Blume–Capel model on the hcp lattice, with J₁, J₁′, J₃, h and D

The infinite hcp lattice consists of the integer points (x, y, z) with x − y ≡ 0 mod 3 for even z and x − y ≡ 1 mod 3 for odd z, with metric R² = x² + xy + y² + 2z². Each site has a spin S = 0 or ±1, and H = Σ J SᵢSⱼ + Σ D Sᵢ² − Σ h Sᵢ, counting each pair once, with couplings labelled by symmetry class.

class | R² | example | pairs per site
1 | 3 | (0,0,0) to (1,1,0), Δz = 0 | 3
1′ | 3 | (0,0,0) to (1,0,1), Δz = ±1 | 3
3 | 8 | (0,0,0) to (0,0,2) | 1

Bound the ground-state energy per site, E₀, for (J₁, J₁′, J₃, h, D) = (10, 8, −3, 53, 27), (5, 5, −2, 23, 1), (5, 3, 2, 3, 4), (12, 11, 10, 153, 12), (4, 4, 2, 36, 9), (5, 5, 4, 13, −3) and (10, 4, −7, 17, 10).

With spatial averages M = ⟨S⟩, Q = ⟨S²⟩ and C = ⟨SᵢSⱼ⟩, the energy per site is E = 3J₁C₁ + 3J₁′C₁′ + J₃C₃ − hM + DQ. An inequality that holds in every state of a small cluster can be averaged over all the cluster's symmetry images. That makes it a linear constraint on these moments in any configuration, periodic or not. Below, a, b, c, … are the values on a cluster's sites, in order, and brackets give the classes of their pairs. Each step adds a constraint that the last optimum violates, and minimizes E again. The steps were picked from a wider search, with the final certificate known.

For (10, 8, −3, 53, 27), E = −53M + 27Q + 30C₁ + 24C₁′ − 3C₃. Term by term, E ≥ −110 at the moments (M, Q, C₁, C₁′, C₃) = (1, 0, −1, −1, 1).
On the site a (0,0,0), the integer N = a has ⟨N⟩ = M and ⟨N²⟩ = Q, so N(N−1) ≥ 0 gives L₁ = −M + Q ≥ 0. It was −1 at the last optimum; now linear programming gives E ≥ −83 at (1, 1, −1, −1, 1).
On (0,0,0), (1,1,0) [in class 1], (a+b)(a+b−1) ≥ 0 gives L₂ = −M + Q + C₁ ≥ 0. It was −1; now E ≥ −53 at (1, 1, 0, −1, 1).
On (0,0,0), (1,0,1) [in class 1′], (a+b)(a+b−1) ≥ 0 gives L₃ = −M + Q + C₁′ ≥ 0. It was −1; now E ≥ −30 at (0, 1, −1, −1, 1).
On the equilateral triangle a (0,0,0), b (1,1,0), c (−1,2,0) [all pairs in class 1], (a+b+c−1)(a+b+c−2) ≥ 0 gives L₄ = 2 − 9M + 3Q + 6C₁ ≥ 0. It was −1; now E ≥ −77/3 at (−1/6, 5/6, −1, −1, 1).
On (0,0,0), (0,0,2) [in class 3], (a−b)(a−b−1) ≥ 0 gives L₅ = Q − C₃ ≥ 0. It was −1/6; now E ≥ −151/6 at (−1/6, 5/6, −1, −1, 5/6).
On (0,0,0), (1,1,0), (1,0,1) [ab in class 1; ac, bc in 1′], (a+b+c)(a+b+c−1) ≥ 0 gives L₆ = −3M + 3Q + 2C₁ + 4C₁′ ≥ 0. It was −3; now E ≥ −43/3 at (2/3, 1, 1/6, −1/3, 1).
On the sites of L₃, −a − b + ab ≥ −1 in all 3² states, so L₇ = 1 − 2M + C₁′ ≥ 0. It was −2/3; now E ≥ −35/3 at (1/3, 1, −1/3, −1/3, 1).
On the regular tetrahedron a (2,−1,0), b (0,0,0), c (1,1,0), d (1,0,1) [ab, ac, bc in 1; ad, bd, cd in 1′], N = a+b+c+d has ⟨N⟩ = 4M and ⟨N²⟩ = 4Q + 6C₁ + 6C₁′, so (N−1)(N−2) ≥ 0 gives L₈ = 1 − 6M + 2Q + 3C₁ + 3C₁′ ≥ 0. It was −1; now E ≥ −29/4 at (1/4, 1/4, 0, 0, 1/4).
The certificate is E + 29/4 = (11/16)L₁ + (57/8)L₂ + 3L₅ + (9/16)L₆ + (29/4)L₈, in which no term is negative. From above, a search of periodic cells suggests S = +1 at (0,0,0), (0,2,1); otherwise S = 0, with periods (0,0,2), (2,2,0), (−2,4,0) (8-site cell). Per cell SᵢSⱼ sums to 0 over 24, 0 over 24 and 2 over 8 pairs, which matches the optimum, so E₀ = −29/4.
Relative to the ordering energy (a uniformly random configuration’s energy minus this one’s), 18 + 29/4 = 101/4, the gap went 407%, 300%, 181%, 90%, 73%, 71%, 28%, 17%, 0, and dropping one constraint reopens it to 3.8% (L₂), 8.9% (L₅), 4.0% (L₆) or 17% (L₈). Dropping just L₁ costs nothing. For general couplings the multipliers are (9J₃ + 7h + 9D − 48J₁ − 12J₁′)/16 on L₁, (24J₁ − 12J₁′ + 3J₃ − 3h + 3D)/8 on L₂, −J₃ on L₅, (12J₁′ + 3J₃ − 3h + 3D)/16 on L₆ and (h − J₃ − D)/4 on L₈. Varying h alone, the proof holds for 360/7 ≤ h ≤ 56. Above 56 the structure is beaten by S = +1 where x ≡ 0 mod 3; otherwise S = 0 (6-site cell), with moments (1/3, 1/3, 0, 1/9, 1/3).

For (5, 5, −2, 23, 1), E = −23M + Q + 15C₁ + 15C₁′ − 2C₃. With L₁ to L₈, E ≥ −87/5 at (−1/5, 1, −1, −2/5, 1).
On the regular tetrahedron a (2,−1,0), b (0,0,0), c (1,1,0), d (1,0,1), add these lines, whose means follow the arrows:
  −(a + b + c + d) → −4M
  ab + ac + bc → 3C₁
  ad + bd + cd → 3C₁′
Over 3⁴ states the least sum is −2, so L₉ = 2 − 4M + 3C₁ + 3C₁′ ≥ 0. It was −7/5; now E ≥ −25/2 at (1/2, 1, −1/12, 1/12, 1).
The certificate is E + 25/2 = (3/2)L₈ + (7/2)L₉ + 2(1 − Q) + 2(1 − C₃). Take S = −1 at (0,0,0), (0,2,1); otherwise S = +1, with periods (0,0,2), (2,2,0), (−2,4,0) (8-site cell). Per cell SᵢSⱼ sums to 0 over 24, 0 over 24 and 8 over 8 pairs, and the moments are (1/2, 1, 0, 0, 1), so E₀ = −25/2.
Relative to the ordering energy, 2/3 + 25/2 = 79/6, the gap went 37%, 0, and dropping one constraint reopens it to 0.88% (L₈) or 37% (L₉). The simpler choice of S = −1 where x ≡ 0 mod 3; otherwise S = +1 (6-site cell) has moments (1/3, 1, −1/3, 1/9, 1), so the certificate's nonzero term is L₈ = 1/3, and it lies (3/2)·(1/3) = 1/2 above the lower bound.

For (5, 3, 2, 3, 4), E = −3M + 4Q + 15C₁ + 9C₁′ + 2C₃. With L₁ to L₉, E ≥ −19 at (−1, 1, −1, −1, −1).
On the sites of L₂, (a+b)(a+b+1) ≥ 0 gives L₁₀ = M + Q + C₁ ≥ 0. It was −1; now E ≥ −151/13 at (−7/13, 1, −6/13, −12/13, −1).
On the sites of L₄, ab + ac + bc ≥ −1 in all 3³ states, so L₁₁ = 1 + 3C₁ ≥ 0. It was −5/13; now E ≥ −187/18 at (−11/18, 17/18, −1/3, −1, −1).
On the triangular bipyramid a (1,0,−1), b (2,−1,0), c (0,0,0), d (1,1,0), e (1,0,1) [bc, bd, cd in 1; ab, ac, ad, be, ce, de in 1′; ae in 3], N = a+b+c+d+e has ⟨N⟩ = 5M and ⟨N²⟩ = 5Q + 6C₁ + 12C₁′ + 2C₃, so N(N−1) ≥ 0 gives L₁₂ = −5M + 5Q + 6C₁ + 12C₁′ + 2C₃ ≥ 0. It was −74/9; now E ≥ −17/4 at (−2/3, 1, −1/3, −13/36, −1).
On the sites of L₁₂, N = a+b+c+d+e has ⟨N⟩ = 5M and ⟨N²⟩ = 5Q + 6C₁ + 12C₁′ + 2C₃, so N(N+1) ≥ 0 gives L₁₃ = 5M + 5Q + 6C₁ + 12C₁′ + 2C₃ ≥ 0. It was −20/3; now E ≥ −47/12 at (0, 1/3, −1/3, 7/36, −1).
On the sites of L₅, (a+b)(a+b−1) ≥ 0 gives L₁₄ = −M + Q + C₃ ≥ 0. It was −2/3; now E ≥ −15/4 at (0, 1, −1/3, −1/12, −1).
On the sites of L₁₂, N = 2a+b+c+d+2e has ⟨N⟩ = 7M and ⟨N²⟩ = 11Q + 6C₁ + 24C₁′ + 8C₃, so N(N−1) ≥ 0 gives L₁₅ = −7M + 11Q + 6C₁ + 24C₁′ + 8C₃ ≥ 0. It was −1; now E ≥ −11/3 at (0, 2/3, −1/3, 0, −2/3).
The certificate is E + 11/3 = (11/3)L₁₁ + (31/60)L₁₂ + (1/15)L₁₃ + (1/6)L₁₄ + (1/12)L₁₅. Take S = −1 where 4x + 3z ≡ 0, 1, 2, 11 mod 12; S = +1 for 5, 6, 7, 8; otherwise S = 0 (12-site cell). Per cell SᵢSⱼ sums to −12 over 36, 0 over 36 and −8 over 12 pairs, which matches the optimum, so E₀ = −11/3.
Relative to the ordering energy, 8/3 + 11/3 = 19/3, the gap went 242%, 126%, 106%, 9.2%, 3.9%, 1.3%, 0, and dropping one constraint reopens it to 94% (L₁₁), 10% (L₁₂), 3.3% (L₁₃), 0.66% (L₁₄) or 1.3% (L₁₅). As Q = 2/3 − (2/3)L₁₁ + (13/30)L₁₂ + (7/30)L₁₃ + (4/3)L₁₄ − (1/3)L₁₅, any configuration within ε of E₀ has 2/3 − 4ε ≤ Q ≤ 2/3 + 8ε.

For (12, 11, 10, 153, 12), E = −153M + 12Q + 36C₁ + 33C₁′ + 10C₃. With L₁ to L₁₅, E ≥ −84 at (1, 1, 2/3, 1, 0).
On the sites of L₂, −a − b + ab ≥ −1 in all 3² states, so L₁₆ = 1 − 2M + C₁ ≥ 0. It was −1/3; now E ≥ −72 at (1, 1, 1, 1, 0).
On the sites of L₅, −a − b + ab ≥ −1 in all 3² states, so L₁₇ = 1 − 2M + C₃ ≥ 0. It was −1; now E ≥ −203/3 at (2/3, 2/3, 1/3, 1/3, 1/3).
On the sites of L₁₂, N = a+b+c+d+e has ⟨N⟩ = 5M and ⟨N²⟩ = 5Q + 6C₁ + 12C₁′ + 2C₃, so (N−3)(N−4) ≥ 0 gives L₁₈ = 12 − 35M + 5Q + 6C₁ + 12C₁′ + 2C₃ ≥ 0. It was −4/3; now E ≥ −327/5 at (4/5, 4/5, 3/5, 3/5, 3/5).
The certificate is E + 327/5 = (7/2)L₁ + (63/5)L₇ + (129/5)L₁₆ + (33/5)L₁₇ + (17/10)L₁₈. Take S = 0 where 2x − z ≡ 0 mod 5; otherwise S = +1 (10-site cell). Per cell SᵢSⱼ sums to 18 over 30, 18 over 30 and 6 over 10 pairs, which matches the optimum, so E₀ = −327/5.
Relative to the ordering energy, 8 + 327/5 = 367/5, the gap went 25%, 9.0%, 3.1%, 0, and dropping one constraint reopens it to 0.64% (L₁), 2.9% (L₇), 12% (L₁₆), 9.0% (L₁₇) or 3.1% (L₁₈). For general couplings the multipliers are (h + D − 6J₁ − 6J₁′ − 2J₃)/2 on L₁, (6h − 36J₁ − 21J₁′ − 12J₃ − 6D)/5 on L₇, (3h − 3J₁ − 18J₁′ − 6J₃ − 3D)/5 on L₁₆, (3J₃ + h − 6J₁ − 6J₁′ − D)/5 on L₁₇ and (6J₁ + 6J₁′ + 2J₃ − h + D)/10 on L₁₈. Varying h alone, the proof holds for 146 ≤ h ≤ 170. Below 146 the structure is beaten by S = −1 where 2x − z ≡ 0 mod 5; otherwise S = +1 (10-site cell), with moments (3/5, 1, 1/5, 1/5, 1/5). Above 170 it is beaten by S = +1 everywhere, with moments (1, 1, 1, 1, 1).

For (4, 4, 2, 36, 9), E = −36M + 9Q + 12C₁ + 12C₁′ + 2C₃. With L₁ to L₁₈, E ≥ −19/2 at (1/2, 1/2, 1/6, 1/6, 0).
On the sites of L₁₂, N = a+b+c+d+e has ⟨N⟩ = 5M and ⟨N²⟩ = 5Q + 6C₁ + 12C₁′ + 2C₃, so (N−2)(N−3) ≥ 0 gives L₁₉ = 6 − 25M + 5Q + 6C₁ + 12C₁′ + 2C₃ ≥ 0. It was −1; now E ≥ −43/5 at (3/5, 3/5, 4/15, 4/15, 3/5).
The certificate is E + 43/5 = L₁ + L₄ + (1/10)L₁₈ + (9/10)L₁₉. Take S = 0 where 2x − z ≡ 0, 1 mod 5; otherwise S = +1 (10-site cell). Per cell SᵢSⱼ sums to 8 over 30, 10 over 30 and 2 over 10 pairs, and the moments are (3/5, 3/5, 4/15, 1/3, 1/5), so E₀ = −43/5.
Relative to the ordering energy, 6 + 43/5 = 73/5, the gap went 6.2%, 0, and dropping one constraint reopens it to 2.1% (L₁), 6.2% (L₄), 0.46% (L₁₈) or 6.2% (L₁₉). The simpler choice of S = +1 where x + y ≡ 0 mod 2; otherwise S = 0 (4-site cell) has moments (1/2, 1/2, 1/6, 1/6, 1/2), so the certificate's nonzero term is L₁₈ = 1, and it lies (1/10)·1 = 1/10 above the lower bound.

For (5, 5, 4, 13, −3), E = −13M − 3Q + 15C₁ + 15C₁′ + 4C₃. With L₁ to L₁₉, E ≥ −14 at (1/5, 1, −1/3, −1/15, −3/5).
The certificate is E + 14 = L₉ + 2L₁₁ + L₁₂ + 2L₁₇ + 8(1 − Q). Take S = −1 where 2x − z ≡ 0, 1 mod 5; otherwise S = +1 (10-site cell). Per cell SᵢSⱼ sums to −10 over 30, −2 over 30 and −6 over 10 pairs, which matches the optimum, so E₀ = −14.
Relative to the ordering energy, −2 + 14 = 12, dropping one constraint reopens the gap to 3.1% (L₉), 25% (L₁₁), 3.7% (L₁₂) or 3.8% (L₁₇). For general couplings the multipliers are (4h − J₁′ − 8J₃)/15 on L₉, (15J₁ − 7J₁′ + 4J₃ − 2h)/15 on L₁₁, (4J₁′ + 2J₃ − h)/15 on L₁₂, (11J₃ + 2h − 8J₁′)/15 on L₁₇ and (4J₁′ + 2J₃ − h − 3D)/3 on (1 − Q). Varying h alone, the proof holds for 37/4 ≤ h ≤ 28. Above 28 the structure is beaten by S = −1 where x + y − z ≡ 0 mod 3; otherwise S = +1 (6-site cell), with moments (1/3, 1, −1/3, 1/9, −1/3).

For (10, 4, −7, 17, 10), E = −17M + 10Q + 30C₁ + 12C₁′ − 7C₃. With L₁ to L₁₉, E ≥ −110/9 at (5/36, 23/36, −1/3, −4/27, 23/36).
On the sites of L₄, (a+b+c)(a+b+c−1) ≥ 0 gives L₂₀ = −M + Q + 2C₁ ≥ 0. It was −1/6; now E ≥ −320/27 at (2/27, 20/27, −1/3, −19/81, 20/27).
On a (2,−1,0), b (0,0,0), c (3,0,0), d (1,1,0), e (−1,2,0), f (2,2,0), g (0,3,0), k (1,0,1), l (2,1,1), m (0,2,1), add:
  −2(a + b + c + e + f + g + k + l + m) − 6d → −24M
  4d² → 4Q
  4(ad + bd + cd + de + df + dg) + 2(ab + ac + be + cf + eg + fg) + kl + km + lm → 39C₁
  2(ak + bk + cl + dk + dl + dm + em + fl + gm) → 18C₁′
Over 3¹⁰ states the least sum is −15, so L₂₁ = 15 − 24M + 4Q + 39C₁ + 18C₁′ ≥ 0. It was −28/27; now E ≥ −34/3 at (1/3, 1, −1/3, 1/9, 1).
The certificate is E + 34/3 = 7L₅ + L₉ + (11/6)L₁₁ + L₂₀ + (1/2)L₂₁. Take S = −1 where x ≡ 0 mod 3; otherwise S = +1 (6-site cell). Per cell SᵢSⱼ sums to −6 over 18, 2 over 18 and 6 over 6 pairs, which matches the optimum, so E₀ = −34/3.
Relative to the ordering energy, 20/3 + 34/3 = 18, the gap went 4.9%, 2.9%, 0, and dropping one constraint reopens it to 12% (L₅), 3.7% (L₁₁) or 2.9% (L₂₁). Dropping just L₉ or L₂₀ costs nothing. As M = 1/3 − (3/2)L₉ − (13/12)L₁₁ − L₂₀ + (1/4)L₂₁, any configuration within ε of E₀ has 1/3 − (3/2)ε ≤ M ≤ 1/3 + (1/2)ε.

The searches whose results were kept took 1 s.